Spin conditions in density-matrix bounds: silacyclopropenylidene (C₂H₂Si) with C1–C2 at 1.5 Å, (8e, 8o)

The model geometry is planar C2v, with these bond lengths in Å: C1–C2 1.35; each Si–C 1.83; C1–H1, C2–H2 1.09. Angle: H1–C1–C2 136°. From there C1–C2 is set to 1.5 Å, with the other exactly given coordinates fixed. H is the Coulomb Hamiltonian of 8 electrons in the 8 natural orbitals of a CASSCF/cc-pVDZ solution, averaged equally over ³B₂ and ¹A₁, with 10 inner orbitals (6 a₁, 1 b₁, 3 b₂) kept full. This finite model is defined by its integrals in double precision, and its lower bounds say nothing about the continuum.

Orbitals (C2v labels; main atomic weights):
1 (a₁): σ(C–H); H 1s 39%, C 2p 33%
2 (b₂): σ(C–H); H 1s 44%, C 2p 35%
3 (a₁): σ(C1–C2); C 2p 89%, C 2s 8%
4 (b₁): π(C–C, Si–C); C 2p 85%, Si 3p 14%
5 (a₂): π*(C1–C2); C 2p 97%
6 (b₂): σ*(C1–C2); C 2p 48%, C 2s 39%
7 (a₁): σ*(C–H); H 1s 56%, C 2p 21%
8 (b₂): σ*(C–C, C–H); C 2p 50%, H 1s 43%

The determinant Φ with occupations |22211000⟩ and unpaired spins up lies at −365.5993 hartree. E is H's lowest triplet eigenvalue, in millihartree (mEh) from there, and −E will be called the correlation energy. How much does each way of imposing the spin tighten the lower bound, and can the bounds order the triplet and the singlet of this H?

Energy bounds are rounded outwards (lower ones down, upper ones up). The gaps and percentages that follow come from the printed numbers.

⟨H⟩ is linear in the one- and two-electron density matrices (the moments), so its minimum under conditions that every state obeys is a lower bound, here certified in interval arithmetic. The minimizing moments are called the optimum. With annihilators a, occupations n = a†a and their total N, ⟨B†B⟩ ≥ 0 for any linear combination B of monomials aa (D), a†a† (Q) or a†a (G). For aaa (T1) or a†aa (T2), the three-electron terms cancel in ⟨B†B + BB†⟩ ≥ 0. T2′ is ⟨B†B + CC†⟩ ≥ 0, where C is of type a†aa and B adds single annihilators to it.

Full CI (596 ³B₂ functions) gives a state Ψ with the leading weights |22211000⟩ 0.964, |22011200⟩ 0.0062, |11211011⟩ 0.0048, |22120100⟩ 0.0029, |11211110⟩ 0.0025, |20211020⟩ 0.0019 and occupations 1.981, 1.979, 1.975, 1.004, 0.996, 0.029, 0.020, 0.016. Ψ proves E ≤ −56.086 and is numerically exact, so a lower bound's gap to that is its own slack. The lowest singlet (¹A₁, led by |22220000⟩ 0.929, |22202000⟩ 0.030) is at most −218.387, the lowest quintet (⁵A₁, led by |22111100⟩ 0.968, |22111001⟩ 0.0064) is at most 510.4 and the lowest septet (⁷B₂, led by |21111110⟩ 0.702, |12111101⟩ 0.254) is at most 1193.4.

With only ⟨X(N − 8)⟩ = 0, for X = 1 or a†a, every spin is admitted, so the singlet caps the bound at −218.387. ⟨X(S_z − 1)⟩ = 0 admits every S ≥ 1. ⟨S²⟩ = 2 on spin-averaged moments admits mixtures, such as 5/6 singlet and 1/6 septet (5/6×0 + 1/6×12 = 2). Those trial states give 5/6×(−218.387) + 1/6×1193.4 ≈ 16.9, which is above E, so this mixture does no harm. One can also fix ⟨S²⟩ together with any S_z of the triplet. In the top component, S_z = 1, which is Ψ's and has 5 ↑ and 3 ↓ electrons, ⟨S₋S₊⟩ = 2 − 1×2 = 0, so ⟨XS₊⟩ = 0 as well.

Lower bounds on E, with gaps over the correlation energy:
imposed | moments | DQG | DQG+T1 | DQG+T1+T2′ | seconds | ⟨S²⟩ at DQG
no spin | 334 | −228.3 (307%) | −221.1 (294%) | −218.8 (290%) | 0.1/0.3/1.9 | 0.01
S², averaged | 334 | −81.2 (45%) | −60.01 (7.0%) | −57.696 (2.9%) | 0.1/0.4/2.0 | 2.00
S_z = 1 alone | 840 | −59.86 (6.7%) | −57.012 (1.7%) | −56.147 (0.11%) | 0.7/1.4/9.4 | 2.00
S², S_z = 0 | 840 | −81.1 (45%) | −59.34 (5.8%) | −57.506 (2.5%) | 0.8/1.5/9.6 | 2.00
S², S_z = 1, S₊ | 840 | −59.80 (6.6%) | −56.981 (1.6%) | −56.146 (0.11%) | 0.7/1.4/9.1 | 2.00

The top component closes 85% of the averaged DQG gap. In a true triplet, the projection theorem gives that component's n↑, n↓ = n/2 ± 1/2 ⟨s·S⟩ for an orbital with occupation n and spin s. At the DQG optima (uncertified):
orbital | n↑, n↓ in Ψ | top component | averaged n | averaged ⟨s·S⟩ | implied n↑, n↓
1 | 0.991, 0.989 | 0.991, 0.989 | 1.952 | 0.066 | 1.009, 0.943
2 | 0.991, 0.989 | 0.990, 0.987 | 1.952 | 0.065 | 1.009, 0.944
3 | 0.990, 0.986 | 0.989, 0.983 | 1.935 | 0.078 | 1.007, 0.929
4 | 0.998, 0.005 | 0.998, 0.008 | 1.250 | 0.798 | 1.024, 0.226
5 | 0.994, 0.002 | 0.993, 0.003 | 0.762 | 0.805 | 0.784, −0.022
6 | 0.017, 0.012 | 0.018, 0.012 | 0.059 | 0.063 | 0.061, −0.002
7 | 0.010, 0.009 | 0.013, 0.010 | 0.048 | 0.068 | 0.058, −0.010
8 | 0.008, 0.008 | 0.009, 0.009 | 0.042 | 0.056 | 0.049, −0.007
No triplet has n₁↑ = 1.009, n₂↑ = 1.009, n₃↑ = 1.007, n₄↑ = 1.024, n₅↓ = −0.022, n₆↓ = −0.002, n₇↓ = −0.010 or n₈↓ = −0.007.

Even in the top component, the DQG optimum violates T1, for example on orbitals 2 [σ(C–H)], 3 [σ(C1–C2)], 4 [π(C–C, Si–C)] and 5 [π*(C1–C2)]. Take B₁ = a₅↑a₃↓a₂↓ and B₂ = a₅↓a₅↑a₄↓ (braces are anticommutators).
rounded mean of | Ψ | DQG
{B₁†, B₁} = n₂↓n₃↓n₅↑ + (1−n₂↓)(1−n₃↓)(1−n₅↑) = 1 − n₂↓ − n₃↓ − n₅↑ + n₂↓n₃↓ + n₂↓n₅↑ + n₃↓n₅↑ | 0.9737 | 0.9746
{B₂†, B₂} = n₄↓n₅↑n₅↓ + (1−n₄↓)(1−n₅↑)(1−n₅↓) | 0.0001 | −0.0002
{B₁†, B₂} = −[n₅↑ + (1−n₅↑)]a†₂↓a†₃↓a₅↓a₄↓ = −a†₂↓a†₃↓a₅↓a₄↓ | 0.0091 | 0.0270
The last column's −0.0002 for B₂ is already impossible, and the cross term makes it worse. For B = B₁ − 22B₂, ⟨B†B + BB†⟩ = 0.9746 − 484×0.0002 − 44×0.0270 = −0.3102, against 0.6217 in Ψ. Alone, this 2×2 block gives E ≥ −59.75, closing 1.3% of the gap.

There too, the DQG optimum violates T2, for example on orbitals 1 [σ(C–H)], 3 [σ(C1–C2)], 4 [π(C–C, Si–C)] and 7 [σ*(C–H)]. Take B₁ = a†₇↑a₄↓a₁↓ and B₂ = a†₇↑a₄↓a₃↓.
rounded mean of | Ψ | DQG
{B₁†, B₁} = n₁↓n₄↓(1−n₇↑) + (1−n₁↓)(1−n₄↓)n₇↑ = n₇↑ + n₁↓n₄↓ − n₁↓n₇↑ − n₄↓n₇↑ | 0.0076 | 0.0067
{B₂†, B₂} = n₃↓n₄↓(1−n₇↑) + (1−n₃↓)(1−n₄↓)n₇↑ | 0.0022 | 0.0000
{B₁†, B₂} = [n₄↓(1−n₇↑) − (1−n₄↓)n₇↑]a†₁↓a₃↓ = (n₄↓ − n₇↑)a†₁↓a₃↓ | −0.0025 | −0.0035
In the last column B₂ has a mean square of about zero, which by Cauchy–Schwarz leaves no room for such a cross term. For B = B₁ + 2B₂, ⟨B†B + BB†⟩ = 0.0067 + 4×0.0000 − 4×0.0035 = −0.0073, against 0.0064 in Ψ. Alone, this 2×2 block gains next to nothing.

With averaged moments, the DQG optimum violates T1, for example on orbitals 3 [σ(C1–C2)], 5 [π*(C1–C2)] and 6 [σ*(C1–C2)]. Take B₁ = a₆↑a₅↑a₃↓ and B₂ = a₆↑a₅↓a₃↑.
rounded mean of | averaged Ψ | DQG
{B₁†, B₁} = n₃↓n₅↑n₆↑ + (1−n₃↓)(1−n₅↑)(1−n₆↑) = 1 − n₃↓ − n₅↑ − n₆↑ + n₃↓n₅↑ + n₃↓n₆↑ + n₅↑n₆↑ | 0.004 | 0.009
{B₂†, B₂} = n₃↑n₅↓n₆↑ + (1−n₃↑)(1−n₅↓)(1−n₆↑) | 0.005 | 0.003
{B₁†, B₂} = [n₆↑ + (1−n₆↑)]a†₃↓a†₅↑a₅↓a₃↑ = a†₃↓a†₅↑a₅↓a₃↑ | 0.000 | 0.010
In the last column the cross term's size exceeds the Cauchy–Schwarz limit √(0.009×0.003) = 0.005. For B = B₁ − B₂, ⟨B†B + BB†⟩ = 0.009 + 0.003 − 2×0.010 = −0.008, against 0.009 in the averaged Ψ.

The singlet is bounded with averaged moments and ⟨S²⟩ = 0. With the top component's bounds and the two trial energies, that encloses its height above the triplet.
conditions | singlet ≥ | at least | at most
DQG | −227.96 | −227.96 − (−56.086) = −171.874 | −218.387 − (−59.80) = −158.587
DQG+T1 | −220.87 | −220.87 − (−56.086) = −164.784 | −218.387 − (−56.981) = −161.406
DQG+T1+T2′ | −218.718 | −218.718 − (−56.086) = −162.632 | −218.387 − (−56.146) = −162.241
DQG proves that the singlet is the lower of the two in these orbitals, and the last rung pins the splitting to a width of 0.391, or 0.24% of the trial energies' difference.